Closed-form bounds for 1-phenylbutadiene in the Hubbard model

The molecule is C₁₀H₁₀, with the SMILES C=CC=Cc1ccccc1. Its 10 carbons, numbered in that order, have one π orbital each, and the 10 bonds are 1–2–…–10 and 5–10. The Hamiltonian is H = −t Σ hᵢⱼ + U Σ nᵢ↑nᵢ↓, where hᵢⱼ = Σσ (c†ᵢσ cⱼσ + h.c.) hops along a bond. Here t = 1 and U = 12, so energies are in units of t.

We bracket E₀, the lowest energy of this finite lattice model with 10 π electrons, from the bond graph and its spectrum. Working figures are rounded, while bounds come from interval arithmetic.

Bounds are rounded outwards (lower ones down, upper ones up), and working figures to the nearest. Gaps and percentages come from the printed bounds.

The graph is bipartite, with the five atoms 1, 3, 5, 7 and 9 on one sublattice and five on the other, so by Lieb's theorem the ground state has spin 0. Its adjacency matrix A has no zero eigenvalues, and the eigenvalues are ±x, where y = x² solves y⁵ − 10y⁴ + 34y³ − 48y² + 27y − 4 = 0. So x = 2.1543, 1.6504, 1.1878, 1 and 0.4736. Dropping the repulsion gives E₀ ≥ −2Σx ≥ −12.933.

At half filling the repulsion equals 6Σ(nᵢ − 1)². Shared equally among each atom's bonds, it leaves 10 dimers, whose lowest states are singlets at w/2 − √(w²/4 + 4), with w the mean of 12/degree over the two ends.

degrees | bonds | w | energy ≥
1 and 2 | 1 | 9 | −0.4245
2 and 2 | 6 | 6 | −0.6056
2 and 3 | 3 | 5 | −0.7016

These add up to −6.1629. Give each atom all of its repulsion and half of each hop. Its d neighbours act as one orbital with hopping √d/2, so that star's lowest energy is 3 − √(9 + d). With one of degree 1, eight of degree 2 and one of degree 3, E₀ ≥ −0.1623 − 8×0.3167 − 0.4642 = −3.1601.

Langer and Mattis's bound splits H − 30 by spin, into two copies of Tσ + 3Σsᵢ(nᵢσ − ½), where Tσ is one spin's hopping and sᵢ = 2nᵢ,−σ − 1 = ±1 is conserved. With s the diagonal matrix of those signs, each is at least −½tr√(A² + 9 − 3(As + sA)). Changing sign on one sublattice reverses only the last term, so by concavity it can be dropped:
E₀ ≥ 30 − tr√(A² + 9) ≈ 30 − 2(3.6934 + 3.4240 + 3.2266 + 3.1623 + 3.0372) = −3.0870, and the certified bound is E₀ ≥ −3.087.

For upper bounds, let the two spins fill the negative levels of −A with opposite staggered potentials ±Δ. At Δ = 5.8, with ω = √(x² + Δ²), each eigenvalue ±x contributes −x²/ω to the hopping energy and Δ/ω to the total staggered moment.

x | eigenvalues | ω | x²/ω | Δ/ω
2.1543 | 2 | 6.187 | 0.750 | 0.937
1.6504 | 2 | 6.030 | 0.452 | 0.962
1.1878 | 2 | 5.920 | 0.238 | 0.980
1.0000 | 2 | 5.886 | 0.170 | 0.985
0.4736 | 2 | 5.819 | 0.039 | 0.997

The hopping energy is −3.298, and the moment per atom is m = 0.9722. Each atom's double occupancy is (1 − mᵢ²)/4, and uneven moments only lower the total, so this spin-density wave's repulsion is at most 30(1 − m²) ≈ 1.645, and E₀ ≤ −1.652.

A product of singlets puts the six-electron ground state on the hexagon {5, 6, 7, 8, 9, 10} (at most −1.3998) and the two-electron one on 1–2 and 3–4 (6 − √40 = −0.3246 each). The other two bonds average to zero, so E₀ ≤ −2.048.

With the product of singlets, −3.087 ≤ E₀ ≤ −2.048, a gap of 51% of that state's binding energy from separate atoms. The ground state is also a trial state at any other U′, with energy E₀ + (U′ − 12)D, where D = Σ⟨nᵢ↑nᵢ↓⟩. Langer and Mattis's bound is −5.007 at U′ = 6.5 and −1.274 at U′ = 31, so (−1.274 + 2.048)/19 ≤ D ≤ (−2.048 + 5.007)/5.5. The mean double occupancy D/10 therefore lies between 0.004 and 0.054.